Entropy of ternary arrays with restricted plaquette sums

Each site of the infinite square lattice holds 0, 1 or 2, and every 2×2 block must sum to 1, 2, 3, 4, 5, 6 or 7. All such arrays have weight 1. Bound κ = lim Z^(1/N), where Z sums these weights on a rectangle of N sites with free boundaries. The entropy per site is ln κ.

Bounds are rounded outwards (lower ones down, upper ones up). Gaps and percentages come from the printed numbers.

Let λₙ and μₙ be the growth factors of Z per row on an open strip and on a cylinder, with rows of n sites. Building Z column by column instead uses a matrix S that is symmetric, because the weights are mirror symmetric. Rayleigh's principle for S, with half of a strip as trial vector, gives κ^(n−m) ≥ λₙ/λₘ for odd m < n, and tr Sⁿ gives κⁿ ≤ μₙ for even n (Calkin–Wilf).

Each growth factor is the top eigenvalue of a transfer matrix T. Rows equivalent under spatial symmetry or exchanging 0 with 2 form one class, as do those joined by a slash, which continue alike. Entry (i, j) sums the weights of all rows of class j that can follow one of class i. Rows that are forbidden, or that nothing can follow, are left out.

Strip of 1, on 0, 1: T = [2 1; 2 1], so λ₁ = 3.
Strip of 2, on 00, 01/02/11: T = [1 7; 2 7], so λ₂ = 4 + √23 ≈ 8.7958. Closing it changes nothing, so μ₂ = λ₂.
Strip of 3, on 000, 001/002, 010/011/012/020/021/101/111: T = [1 4 17; 1 6 17; 2 8 17] has the characteristic factor x³ − 24x² − 49x + 34, so λ₃ ≈ 25.845.
Cylinder of 3, on 000, 001/002, 011/012/111: T = [1 6 13; 1 10 13; 2 12 13] has the characteristic factor x³ − 24x² − 35x + 52, so μ₃ ≈ 25.302.
Strip of 4, on 0000, 0001/0002, 0010/0011/0012/0020/0021, 0022, 0101/0102/0110/0111/0112/0120/0121/0201/0202/0211/1011/1021/1111, 0220/0221/1001: T = [1 4 10 0 41 4; 1 4 15 1 41 4; 1 6 15 1 41 8; 0 4 10 1 41 8; 2 8 20 2 41 8; 1 4 20 2 41 4] maps (32, 35, 38, 34, 42, 38) to (2426, 2650, 2872, 2580, 3198, 2874), so 2872/38 ≤ λ₄ ≤ 3198/42. Numerically, λ₄ ≈ 75.926.
Cylinder of 4, on 0000, 0001/0002, 0011/0012, 0022, 0101/0102/0111/0112/0121/0202/1111: T = [1 8 12 0 35; 1 10 18 2 35; 1 12 21 3 35; 0 8 18 3 35; 2 16 24 4 35] maps (30, 35, 38, 34, 42) to (2236, 2602, 2820, 2536, 3138), so 2820/38 ≤ μ₄ ≤ 3138/42. Numerically, μ₄ ≈ 74.505.

Each eigenvalue lies between a Rayleigh quotient and the largest ratio (Tv)ᵢ/vᵢ of a positive vector (Collatz–Wielandt), and what follows uses those enclosures unrounded, or the exact values. The table takes the best m, and gives the least gap so far in ln κ over the entropy, Δ ≈ 1.08 per site.
n | m | κ ≥ | κ ≤ | gap/Δ | time
2 | 1 | 2.9319 | 2.9658 | 1.1% | <0.01 s
3 | 1 | 2.9351 | – | 0.96% | <0.01 s
4 | 3 | 2.93772 | 2.93797 | 0.0079% | <0.01 s
5 | 3 | 2.93775 | – | 0.0069% | <0.01 s
6 | 5 | 2.9377798 | 2.9377825 | 8.5×10⁻⁵% | 0.01 s
7 | 5 | 2.9377801 | – | 7.6×10⁻⁵% | <0.01 s
8 | 7 | 2.937780303 | 2.937780340 | 1.2×10⁻⁶% | 0.1 s
9 | 7 | 2.937780305 | – | 1.1×10⁻⁶% | 0.09 s
10 | 9 | 2.93778030702 | 2.93778030761 | 1.9×10⁻⁸% | 0.8 s

Parity matters here: λ₃/λ₂ = 2.93833 exceeds κ and μ₃^(1/3) = 2.9357 is below κ. In ln κ, the row n = 4 lies 0.0019% of Δ below the best lower bound and 0.0060% above the best upper one, whereas the naive λ₄^(1/4) = 2.952 lies 0.45% above the upper.

Altogether 1.07765429858 ≤ ln κ ≤ 1.07765429879. Averaging each interaction independently, like Pauling, gives κ ≈ 3 × 79/81 = 2.92593, whose logarithm lies 0.37% of Δ below the lower bound.